# A lower bound from separate bonds, with squares for the couplings between them: 6 electrons in 6 orbitals of vinyl chloride with its C2–H6 bond stretched to 2.00 Å

Vinyl chloride (C₂H₃Cl, SMILES C=CCl, with its heavy atoms numbered from the left), with its C2–H6 bond stretched from 1.08 to 2.00 Å. Bond lengths in Å: C1–C2 1.32; C2–Cl 1.72. We keep 6 electrons in 6 atom-centred combinations of RHF/6-31G orbitals, and freeze the other 26. They are 1 = sp(C2→Cl), 2 = sp(Cl→C2), 3 = sp(C2→H6), 4 = s(H6), 5 = p(C1), 6 = p(C2). Only the Coulomb integrals (pp|qq) and the larger exchange integrals (pq|pq) are kept, and the mean field of the others is included in h.

H = Σ h_pq E_pq + ½ Σ (pq|rs) (E_pq E_rs − δ_qr E_ps), where E_pq = a†_p↑ a_q↑ + a†_p↓ a_q↓. It is defined by these rounded integrals, in units of 10 millihartree, with h_pq = h_qp and (pq|rs) = (qp|rs) = (rs|pq). Any others are zero.
h11 = −271, h22 = −210, h33 = −253, h44 = −166, h55 = −173, h66 = −244, h12 = −37, h13 = −11, h14 = 2, h23 = −4, h24 = −2, h34 = −12, h56 = −16
(11|11) = 78, (11|22) = 43, (11|33) = 58, (11|44) = 25, (11|55) = 31, (11|66) = 61, (22|22) = 64, (22|33) = 31, (22|44) = 18, (22|55) = 21, (22|66) = 33, (33|33) = 69, (33|44) = 32, (33|55) = 30, (33|66) = 56, (44|44) = 64, (44|55) = 18, (44|66) = 26, (55|55) = 60, (55|66) = 33, (66|66) = 63
(13|13) = 5, (16|16) = 6, (36|36) = 6

Proved bounds are rounded outwards, the gaps between them come from the printed numbers, and a number after “at most” is rounded up. Means, estimates and other approximate numbers below are rounded one at a time, so a list of them can miss its exact total in the last digit, and one that shows as zero may just be small. The bounds and gains that are used to compare choices come from unrounded coefficients, so a proof with rounded ones can differ from them. Choices that are combined are tuned again together, so their gains do not simply add.

The aim is to bound the lowest energy E of 6 electrons from below, while solving nothing larger than two orbitals. Write E12 for E_pq with p = 1 and q = 2, n1 = E11, T12 = E12 + E21, d1 = n1 (n1 − 1)/2 for double occupation, and |X|² = X†X.

An exchange integral K = (pq|pq) contributes −½ K n_p n_q − 2K S_p·S_q + K P_pq to H, where S_p is the spin in orbital p and P_pq = (E_pq² + E_qp²)/2 moves a pair. Between fragments, count its first term as part of the Coulomb repulsion.

## Choosing the fragments

Keep together pairs of orbitals that form bonds in the Hartree–Fock state, and give each fragment the number of electrons that it has there, rounded:
A: orbitals 1 and 2, joined by h12 = −37, with two electrons
B: orbitals 3 and 4, joined by h34 = −12, with two electrons
C: orbitals 5 and 6, joined by h56 = −16, with two electrons
Solving each bond in the mean field of the rest gives occupations near m = (0.9, 1.1, 1, 1, 1, 1). The potential that these put on each orbital from the other fragments is (169.5, 103, 167.05, 86.3, 99, 167.5). Measure each fragment's excess of electrons Q, and each bond's dipole D, from them:
QA = n1 + n2 − 2, QB = n3 + n4 − 2, QC = n5 + n6 − 2
DA = (n1 − n2)/2 + 0.1, DB = (n3 − n4)/2, DC = (n5 − n6)/2

Then, with the mean field's double counting as the constant,
H = −392.85 + HA + HB + HC + W − 11 T13 + 2 T14 − 4 T23 − 2 T24 − 10 S1·S3 + 5 P13 − 12 S1·S6 + 6 P16 − 12 S3·S6 + 6 P36
HA = −101.5 n1 − 107 n2 + 78 d1 + 64 d2 + 43 n1 n2 − 37 T12
HB = −85.95 n3 − 79.7 n4 + 69 d3 + 64 d4 + 32 n3 n4 − 12 T34
HC = −74 n5 − 76.5 n6 + 60 d5 + 63 d6 + 33 n5 n6 − 16 T56
W = 32.375 QA QB + 35.75 QA QC + 21.75 QA DB − 19.5 QA DC + 31.75 QB QC + 15.75 QB DA − 15.5 QB DC + 17.5 QC DA + 19.5 QC DB + 17.5 DA DB − 15 DA DC − 15 DB DC

## A trial state

Each bond's lowest singlet comes from a 3 × 3 matrix. With the electrons created in the order of their orbitals, up before down, the fragments' states are close to
φA = 36|20⟩ + 50|↑↓⟩ − 50|↓↑⟩ + 48|02⟩, with ⟨HA⟩ ≈ −227.52 and ⟨DA²⟩ ≈ 0.41
φB = 28|20⟩ + 50|↑↓⟩ − 50|↓↑⟩ + 24|02⟩, with ⟨HB⟩ ≈ −146.02 and ⟨DB²⟩ ≈ 0.21
φC = 32|20⟩ + 50|↑↓⟩ − 50|↓↑⟩ + 33|02⟩, with ⟨HC⟩ ≈ −138.29 and ⟨DC²⟩ ≈ 0.30
From the unrounded means, their product Φ has an energy of about −904.68. Mixing in a little of what the couplings do to it, in amounts that are tuned numerically with the whole of H, gives
ψ = (1 − 0.1 DA DB + 0.09 DA DC + 0.11 DB DC + 0.07 E13 − 0.03 E23 + 0.03 E24 + 0.13 E31 + 0.08 E32 − 0.02 E41 + 0.01 E42) Φ
and summing exactly over its determinants shows that E ≤ −906.82.

## A first bound

Each T lies between −2 and 2, so the hops between fragments contribute at least −38. Each P_pq − 2 S_p·S_q is at least −1, as its two parts act on different occupations, so the exchange contributes at least −17. W has only cross terms, and since 2xy ≥ −x² − y², it becomes a sum of squares once enough of each Q² and D² is added. What is added is subtracted from that fragment's Hamiltonian. The amounts are tuned numerically. A Q² costs nothing so long as the fragment still prefers its own number of electrons, but a D² costs its mean value, so the tuning keeps those small.

Completing squares exactly, with the last Q eliminated, confirms that
W + 40.9 QA² + 28.3 QB² + 26.6 QC² + 12.7 DA² + 14.7 DB² + 13.8 DC² ≥ 0.
Subtract from each fragment's Hamiltonian all the terms that were added for it to complete squares, and also μQ, with μ = −18, which changes nothing as the Q add up to zero. Its lowest levels with each number of electrons, rounded down, are then these.

| fragment | 0 | 1 | 2 | 3 | 4 |
| --- | --- | --- | --- | --- | --- |
| A | −199.73 | −203.49 | −232.92 | −219.92 | −230.73 |
| B | −149.20 | −145.21 | −149.84 | −143.97 | −147.50 |
| C | −142.40 | −139.35 | −143.00 | −126.31 | −116.40 |

Adding the lowest of each gives E ≥ −392.85 − 38 − 17 − 232.92 − 149.84 − 143 = −973.61.

The lower bound is at most 66.79 below the upper bound. Evaluating each nonnegative part in ψ shows where that slack lies.

| part | slack |
| --- | --- |
| the bound on the hops | 34.71 |
| the bound on the exchange | 17.05 |
| the quadratic form | 12.34 |
| fragment A, above its lowest level | 1.08 |
| fragment B, above its lowest level | 0.92 |
| fragment C, above its lowest level | 0.68 |
| rounding of the total and of the rows above | 0.01 |

## What to improve

The couplings lower the energy from Φ to ψ by only about 2.14, as they act at second order, while this bound pays for them at first order. The cure is to use squares whose large part gives zero on Φ.

For the hops, it may help to use each bond's bonding and antibonding orbitals, which are nearly full and nearly empty unless the bond is stretched. Name them after the bond, with a star for antibonding. Before normalizing, simple ones are
A = (1, 1) and A* = (1, −1) on orbitals 1 and 2, with ⟨nA*⟩ ≈ 0.02 in φA
B = (1, 1) and B* = (1, −1) on orbitals 3 and 4, with ⟨nB*⟩ ≈ 0.18 in φB
C = (1, 1) and C* = (1, −1) on orbitals 5 and 6, with ⟨nC*⟩ ≈ 0.09 in φC
Between the normalized orbitals, the hops are
−7.5 T(A, B) − 7.5 T(A, B*) − 1.5 T(A*, B) − 5.5 T(A*, B*)

With the best coefficients, better squares would gain this much (computed, not proved).

| better squares for | gain |
| --- | --- |
| the hops as they stand | 9.68 |
| the hops in terms of bonding and antibonding orbitals | 28.29 |
| the exchange | 9.51 |
| the dipoles | 11.35 |

Combined with the exchange and the dipoles, the two ways of treating the hops would gain about 32.65 and 46.48 in all, when tuned together. Treat the hops in terms of bonding and antibonding orbitals, the exchange and the dipoles.

Besides rounding, two things can make a proof fall short: its tuning leaves safety margins, and it doesn't split a coupling between two fragments if either unrounded part would be under a fifth of it.

## Squares for the hops that Pauli's principle blocks

A hop τ T between two nearly full orbitals p and q can hardly act. Summing over spin, |α a_p† − τ a_q†|²/α = τ T_pq + α (2 − n_p) + (τ²/α)(2 − n_q), in which both new terms nearly vanish on Φ. Between two nearly empty orbitals, use |α a_p + τ a_q|²/α in the same way. With α tuned, and rounding up,
−7.5 T(A, B) + 15.9(2 − nA) + 3.54(2 − nB) ≥ 0
−5.5 T(A*, B*) + 7.74 nA* + 3.91 nB* ≥ 0

Bond B doesn't fit that premise well: 2 − nB and nB* both have a mean of about 0.18 in Φ, so its terms don't nearly vanish, and its squares, though still valid, can leave more slack.

## Squares for the charge transfer

Let [Q > 0] and [Q < 0] project on too many and too few electrons in the fragment of orbital p. Removing an electron from p either starts from Q > 0 or ends at Q < 0, so, summing over spin,
|α a_p [Q > 0] + τ a_q|²/α + |α′ a_p† [Q < 0] − τ a_q†|²/α′ = τ T_pq + α n_p [Q > 0] + (τ²/α) n_q + α′ (2 − n_p) [Q < 0] + (τ²/α′)(2 − n_q).
The terms with α and α′ act only on ionized fragments, whose levels have room to come down. A hop's coefficient can be split into a part τ for each of its ends, to use the room in both fragments. With tuned values, and rounding up,
−5 T(A, B*) + 5.94 nA [QA > 0] + 4.21 nB* + 15.6(2 − nA) [QA < 0] + 1.61(2 − nB*) ≥ 0
−2.5 T(A, B*) + 5.3 nB* [QB > 0] + 1.18 nA + 1.87(2 − nB*) [QB < 0] + 3.35(2 − nA) ≥ 0
−1.5 T(A*, B) + 1.9 nB [QB > 0] + 1.19 nA* + 3.6(2 − nB) [QB < 0] + 0.63(2 − nA*) ≥ 0

## Squares for the exchange

The spin S_p of one orbital in a bond turns the bond's singlet into its triplet. So does the anti-Hermitian spin current S_pq − S_qp, where S_pq = ½ a_p† σ a_q with σ the Pauli matrices. A combination Y of the two annihilates the singlet if, apart from its sign, the current's coefficient is the covalent amplitude divided by the sum of the ionic ones. Rounding that gives
Y1 = S1 − 0.6(S12 − S21)
Y6 = S6 + 0.77(S56 − S65)

For a spin S_r in another fragment, summing over components, |α Y_p + ½ τ S_r|²/α = τ S_p·S_r + α |Y_p|² + (τ²/4α) S_r², and α can grow until an excited level of p's fragment comes down to its ground state. With tuned values, and rounding up,
−10 S1·S3 + 7.87|Y1|² + 3.18 S3² ≥ 0
−12 S1·S6 + 8.82|Y1|² + 4.09 S6² ≥ 0
−12 S3·S6 + 9.7|Y6|² + 3.72 S3² ≥ 0

Removing a pair from orbital p, with b_p = a_p↓ a_p↑, either starts from Q > 0 in its fragment or ends at Q < −1. With brackets for the projectors on these, and e_p = 1 − n_p + d_p for an empty orbital, the squares |α b_p [Q > 0] + τ b_q|²/α + |α′ b_p† [Q < −1] + τ b_q†|²/α′ give, after rounding up,
5 P13 + 8.57 d1 [QA > 0] + 2.92 d3 + 15.8 e1 [QA < −1] + 1.59 e3 ≥ 0
P16 + 1.6 d1 [QA > 0] + 0.63 d6 + 10 e1 [QA < −1] + 0.1 e6 ≥ 0
5 P16 + 10.5 d6 [QC > 0] + 2.39 d1 + 13.4 e6 [QC < −1] + 1.87 e1 ≥ 0
6 P36 + 16.3 d6 [QC > 0] + 2.21 d3 + 4.07 e6 [QC < −1] + 8.86 e3 ≥ 0

## Squares for the dispersion

Give half of each product of two dipoles to each of its bonds. The terms of W with a dipole are then Σ D V, where the fields are
VA = 15.75 QB + 17.5 QC + 8.75 DB − 7.5 DC
VB = 21.75 QA + 19.5 QC + 8.75 DA − 7.5 DC
VC = −19.5 QA − 15.5 QB − 7.5 DA − 7.5 DB
D doesn't vanish on a bond's state φ, but the anti-Hermitian current E_pq − E_qp excites φ in nearly the same way. So R = D + y (E_pq − E_qp) nearly annihilates it, when y minimizes the length of Rφ:
RA = DA − 0.41(E12 − E21), with ⟨|RA|²⟩ ≈ 0.001 in φA
RB = DB − 0.26(E34 − E43), with ⟨|RB|²⟩ ≈ 0.002 in φB
RC = DC − 0.32(E56 − E65), with ⟨|RC|²⟩ ≈ 0.000 in φC
The current drops out of the cross term of the square w |R + V/2w|² = w |R|² + D V + V²/4w, because it commutes with V. That replaces D V by −V²/4w, a polarization energy, and subtracts w |R|² from the bond's Hamiltonian. So w can grow until that brings one of the bond's other levels down to φ. Tuning all the coefficients together gives w = 23.5 for A, w = 22.2 for B and w = 23.4 for C. What is left of W is its terms with two Q, which we call W′.

## The improved bound

Completing squares exactly, with the last Q eliminated, confirms that
W′ − VA²/94 − VB²/88.8 − VC²/93.6 + 23.7 QA² + 20 QB² + 21 QC² + 4.2 DA² + 2 DB² + 3.3 DC² ≥ 0.
Subtract from each fragment's Hamiltonian all the terms that were added for it to complete squares, and also μQ, with μ = −19, which changes nothing as the Q add up to zero. Its lowest levels with each number of electrons, rounded down, are then these.

| fragment | 0 | 1 | 2 | 3 | 4 |
| --- | --- | --- | --- | --- | --- |
| A | −231.71 | −233.54 | −234.63 | −234.56 | −204.74 |
| B | −149.69 | −157.78 | −158.52 | −158.02 | −148.07 |
| C | −139.57 | −140.87 | −141.58 | −141.32 | −119.43 |

Adding the lowest of each gives E ≥ −392.85 − 234.63 − 158.52 − 141.58 = −927.58.

The lower bound is at most 20.76 below the upper bound. Evaluating each nonnegative part in ψ shows where that slack lies.

| part | slack |
| --- | --- |
| the squares for T(A, B) | 1.12 |
| the squares for T(A, B*) | 3.92 |
| the squares for T(A*, B) | 1.16 |
| the squares for T(A*, B*) | 1.00 |
| the squares for S1·S3 | 1.88 |
| the squares for P13 | 0.60 |
| the squares for S1·S6 | 2.18 |
| the squares for P16 | 0.98 |
| the squares for S3·S6 | 2.15 |
| the squares for P36 | 1.12 |
| the square with RA | 0.21 |
| the square with RB | 0.37 |
| the square with RC | 0.16 |
| the quadratic form | 1.97 |
| fragment A, above its lowest level | 0.50 |
| fragment B, above its lowest level | 1.35 |
| fragment C, above its lowest level | 0.07 |
| rounding of the total and of the rows above | 0.02 |

## Result

So −927.58 ≤ E ≤ −906.82 is proved for this Hamiltonian. The window is 20.76 wide (about 208 millihartree). Diagonalizing in floating point gives E ≈ −907.44, which isn't part of the proof.

# The same method for 6 electrons in 6 orbitals of vinyl chloride with its C2–H6 bond stretched to 1.45 Å

Vinyl chloride (C₂H₃Cl, SMILES C=CCl, with its heavy atoms numbered from the left), with its C2–H6 bond stretched from 1.08 to 1.45 Å. Bond lengths in Å: C1–C2 1.32; C2–Cl 1.72. We keep 6 electrons in 6 atom-centred combinations of RHF/6-31G orbitals, and freeze the other 26. They are 1 = sp(C2→Cl), 2 = sp(Cl→C2), 3 = sp(C2→H6), 4 = s(H6), 5 = p(C1), 6 = p(C2). Only the Coulomb integrals (pp|qq) and the larger exchange integrals (pq|pq) are kept, and the mean field of the others is included in h. Off-diagonal elements of h that are smaller than 20 millihartree are dropped.

H = Σ h_pq E_pq + ½ Σ (pq|rs) (E_pq E_rs − δ_qr E_ps), where E_pq = a†_p↑ a_q↑ + a†_p↓ a_q↓. It is defined by these rounded integrals, in units of 10 millihartree, with h_pq = h_qp and (pq|rs) = (qp|rs) = (rs|pq). Any others are zero.
h11 = −279, h22 = −214, h33 = −272, h44 = −190, h55 = −176, h66 = −253, h12 = −37, h13 = −11, h23 = −5, h24 = −3, h34 = −24, h56 = −16
(11|11) = 78, (11|22) = 43, (11|33) = 61, (11|44) = 31, (11|55) = 32, (11|66) = 60, (22|22) = 65, (22|33) = 32, (22|44) = 21, (22|55) = 21, (22|66) = 33, (33|33) = 76, (33|44) = 41, (33|55) = 31, (33|66) = 60, (44|44) = 73, (44|55) = 20, (44|66) = 32, (55|55) = 60, (55|66) = 33, (66|66) = 62
(13|13) = 6, (16|16) = 6, (36|36) = 7

The aim is to bound the lowest energy E of 6 electrons from below, while solving nothing larger than two orbitals.

## Choosing the fragments

Keep together pairs of orbitals that form bonds in the Hartree–Fock state, and give each fragment the number of electrons that it has there, rounded:
A: orbitals 1 and 2, joined by h12 = −37, with two electrons
B: orbitals 3 and 4, joined by h34 = −24, with two electrons
C: orbitals 5 and 6, joined by h56 = −16, with two electrons
Solving each bond in the mean field of the rest gives occupations near m = (0.9, 1.1, 1.1, 0.9, 1, 1). The potential that these put on each orbital from the other fragments is (180.7, 108.1, 174.9, 103, 104, 178.55). Measure each fragment's excess of electrons Q, and each bond's dipole D, from them:
QA = n1 + n2 − 2, QB = n3 + n4 − 2, QC = n5 + n6 − 2
DA = (n1 − n2)/2 + 0.1, DB = (n3 − n4)/2 − 0.1, DC = (n5 − n6)/2

Then, with the mean field's double counting as the constant,
H = −424.59 + HA + HB + HC + W − 11 T13 − 5 T23 − 3 T24 − 12 S1·S3 + 6 P13 − 12 S1·S6 + 6 P16 − 14 S3·S6 + 7 P36
HA = −98.3 n1 − 105.9 n2 + 78 d1 + 65 d2 + 43 n1 n2 − 37 T12
HB = −97.1 n3 − 87 n4 + 76 d3 + 73 d4 + 41 n3 n4 − 24 T34
HC = −72 n5 − 74.45 n6 + 60 d5 + 62 d6 + 33 n5 n6 − 16 T56
W = 35.5 QA QB + 35.75 QA QC + 19 QA DB − 18.5 QA DC + 34.875 QB QC + 18 QB DA − 18.75 QB DC + 17.5 QC DA + 17.75 QC DB + 16 DA DB − 13 DA DC − 13.5 DB DC

## A trial state

Each bond's lowest singlet comes from a 3 × 3 matrix. With the electrons created in the order of their orbitals, up before down, the fragments' states are close to
φA = 35|20⟩ + 50|↑↓⟩ − 50|↓↑⟩ + 48|02⟩, with ⟨HA⟩ ≈ −223.20 and ⟨DA²⟩ ≈ 0.40
φB = 41|20⟩ + 50|↑↓⟩ − 50|↓↑⟩ + 31|02⟩, with ⟨HB⟩ ≈ −177.55 and ⟨DB²⟩ ≈ 0.34
φC = 31|20⟩ + 50|↑↓⟩ − 50|↓↑⟩ + 34|02⟩, with ⟨HC⟩ ≈ −134.39 and ⟨DC²⟩ ≈ 0.30
From the unrounded means, their product Φ has an energy of about −959.74. Mixing in a little of what the couplings do to it, in amounts that are tuned numerically with the whole of H, gives
ψ = (1 − 0.09 DA DB + 0.08 DA DC + 0.09 DB DC + 0.06 E13 + 0.02 E24 + 0.09 E31 + 0.06 E32 + 0.02 E42) Φ
and summing exactly over its determinants shows that E ≤ −961.18.

## A first bound

Each T lies between −2 and 2, so the hops between fragments contribute at least −38. Each P_pq − 2 S_p·S_q is at least −1, as its two parts act on different occupations, so the exchange contributes at least −19.

Completing squares exactly, with the last Q eliminated, confirms that
W + 40.2 QA² + 38.2 QB² + 27.4 QC² + 11.5 DA² + 12.6 DB² + 12.3 DC² ≥ 0.
Subtract from each fragment's Hamiltonian all the terms that were added for it to complete squares, and also μQ, with μ = −14, which changes nothing as the Q add up to zero. Its lowest levels with each number of electrons, rounded down, are then these.

| fragment | 0 | 1 | 2 | 3 | 4 |
| --- | --- | --- | --- | --- | --- |
| A | −188.92 | −196.39 | −228.05 | −216.11 | −226.32 |
| B | −180.93 | −171.83 | −182.15 | −171.24 | −180.13 |
| C | −137.60 | −133.75 | −138.57 | −125.16 | −120.50 |

Adding the lowest of each gives E ≥ −424.59 − 38 − 19 − 228.05 − 182.15 − 138.57 = −1030.36.

The lower bound is at most 69.18 below the upper bound.

| part | slack |
| --- | --- |
| the bound on the hops | 36.36 |
| the bound on the exchange | 19.02 |
| the quadratic form | 11.97 |
| fragment A, above its lowest level | 0.66 |
| fragment B, above its lowest level | 0.58 |
| fragment C, above its lowest level | 0.59 |

## What to improve

The couplings lower the energy from Φ to ψ by only about 1.44, as they act at second order, while this bound pays for them at first order.

For the hops, it may help to use each bond's bonding and antibonding orbitals, which are nearly full and nearly empty unless the bond is stretched. Before normalizing, simple ones are
A = (1, 1) and A* = (1, −1) on orbitals 1 and 2, with ⟨nA*⟩ ≈ 0.03 in φA
B = (1, 1) and B* = (1, −1) on orbitals 3 and 4, with ⟨nB*⟩ ≈ 0.06 in φB
C = (1, 1) and C* = (1, −1) on orbitals 5 and 6, with ⟨nC*⟩ ≈ 0.09 in φC
Between the normalized orbitals, the hops are
−9.5 T(A, B) − 6.5 T(A, B*) − 1.5 T(A*, B) − 4.5 T(A*, B*)

With the best coefficients, better squares would gain this much (computed, not proved).

| better squares for | gain |
| --- | --- |
| the hops as they stand | 13.63 |
| the hops in terms of bonding and antibonding orbitals | 32.16 |
| the exchange | 11.59 |
| the dipoles | 11.59 |

Combined with the exchange and the dipoles, the two ways of treating the hops would gain about 40.58 and 55.88 in all, when tuned together. Treat the hops in terms of bonding and antibonding orbitals, the exchange and the dipoles.

## Squares for the hops that Pauli's principle blocks

With α tuned, and rounding up,
−9.5 T(A, B) + 12.9(2 − nA) + 7(2 − nB) ≥ 0
−4.5 T(A*, B*) + 4.9 nA* + 4.14 nB* ≥ 0

## Squares for the charge transfer

With tuned values, and rounding up,
−3 T(A, B*) + 3.11 nA [QA > 0] + 2.9 nB* + 14(2 − nA) [QA < 0] + 0.65(2 − nB*) ≥ 0
−3.5 T(A, B*) + 13 nB* [QB > 0] + 0.95 nA + 3.66(2 − nB*) [QB < 0] + 3.35(2 − nA) ≥ 0
−1.5 T(A*, B) + 2.4 nB [QB > 0] + 0.94 nA* + 6.7(2 − nB) [QB < 0] + 0.34(2 − nA*) ≥ 0

## Squares for the exchange

The spin S_p of one orbital in a bond turns the bond's singlet into its triplet. So does the anti-Hermitian spin current S_pq − S_qp, where S_pq = ½ a_p† σ a_q with σ the Pauli matrices. A combination Y of the two annihilates the singlet if, apart from its sign, the current's coefficient is the covalent amplitude divided by the sum of the ionic ones. Rounding that gives
Y1 = S1 − 0.6(S12 − S21)
Y3 = S3 − 0.69(S34 − S43)
Y6 = S6 + 0.77(S56 − S65)

With tuned values, and rounding up,
−12 S1·S3 + 13.2|Y1|² + 2.73 S3² ≥ 0
−12 S1·S6 + 12.2|Y1|² + 2.96 S6² ≥ 0
−5 S3·S6 + 4.8|Y3|² + 1.31 S6² ≥ 0
−9 S3·S6 + 10.9|Y6|² + 1.86 S3² ≥ 0

Removing a pair from orbital p, with b_p = a_p↓ a_p↑, either starts from Q > 0 in its fragment or ends at Q < −1. With brackets for the projectors on these, and e_p = 1 − n_p + d_p for an empty orbital, the squares |α b_p [Q > 0] + τ b_q|²/α + |α′ b_p† [Q < −1] + τ b_q†|²/α′ give
4 P13 + 9.78 d1 [QA > 0] + 1.64 d3 + 13 e1 [QA < −1] + 1.24 e3 ≥ 0
2 P13 + 2.43 d3 [QB > 0] + 1.65 d1 + 21 e3 [QB < −1] + 0.2 e1 ≥ 0
6 P16 + 15.8 d1 [QA > 0] + 2.28 d6 + 28 e1 [QA < −1] + 1.29 e6 ≥ 0
7 P36 + 22.3 d6 [QC > 0] + 2.2 d3 + 16.4 e6 [QC < −1] + 2.99 e3 ≥ 0

## Squares for the dispersion

The terms of W with a dipole are then Σ D V, where the fields are
VA = 18 QB + 17.5 QC + 8 DB − 6.5 DC
VB = 19 QA + 17.75 QC + 8 DA − 6.75 DC
VC = −18.5 QA − 18.75 QB − 6.5 DA − 6.75 DB
D doesn't vanish on a bond's state φ, but the anti-Hermitian current E_pq − E_qp excites φ in nearly the same way. So R = D + y (E_pq − E_qp) nearly annihilates it, when y minimizes the length of Rφ:
RA = DA − 0.41(E12 − E21), with ⟨|RA|²⟩ ≈ 0.001 in φA
RB = DB − 0.36(E34 − E43), with ⟨|RB|²⟩ ≈ 0.001 in φB
RC = DC − 0.32(E56 − E65), with ⟨|RC|²⟩ ≈ 0.001 in φC
Tuning all the coefficients together gives w = 25.5 for A, w = 25.7 for B and w = 23.4 for C.

## The improved bound

Completing squares exactly, with the last Q eliminated, confirms that
W′ − VA²/102 − VB²/102.8 − VC²/93.6 + 22.7 QA² + 22.3 QB² + 21.7 QC² + 2.3 DA² + 2.2 DB² + 1.8 DC² ≥ 0.
Subtract from each fragment's Hamiltonian all the terms that were added for it to complete squares, and also μQ, with μ = −16, which changes nothing as the Q add up to zero. Its lowest levels with each number of electrons, rounded down, are then these.

| fragment | 0 | 1 | 2 | 3 | 4 |
| --- | --- | --- | --- | --- | --- |
| A | −225.46 | −226.79 | −227.90 | −227.31 | −199.51 |
| B | −182.73 | −184.29 | −184.47 | −182.86 | −163.83 |
| C | −136.49 | −137.46 | −137.83 | −137.08 | −118.28 |

Adding the lowest of each gives E ≥ −424.59 − 227.9 − 184.47 − 137.83 = −974.79.

The lower bound is at most 13.61 below the upper bound.

| part | slack |
| --- | --- |
| the squares for T(A, B) | 0.84 |
| the squares for T(A, B*) | 2.18 |
| the squares for T(A*, B) | 0.59 |
| the squares for T(A*, B*) | 0.45 |
| the squares for S1·S3 | 1.35 |
| the squares for P13 | 0.85 |
| the squares for S1·S6 | 1.57 |
| the squares for P16 | 0.56 |
| the squares for S3·S6 | 1.60 |
| the squares for P36 | 0.87 |
| the square with RA | 0.15 |
| the square with RB | 0.17 |
| the square with RC | 0.16 |
| the quadratic form | 1.21 |
| fragment A, above its lowest level | 0.45 |
| fragment B, above its lowest level | 0.48 |
| fragment C, above its lowest level | 0.11 |
| rounding of the total and of the rows above | 0.02 |

## Result

So −974.79 ≤ E ≤ −961.18 is proved for this Hamiltonian. The window is 13.61 wide (about 136 millihartree). Diagonalizing in floating point gives E ≈ −961.78, which isn't part of the proof.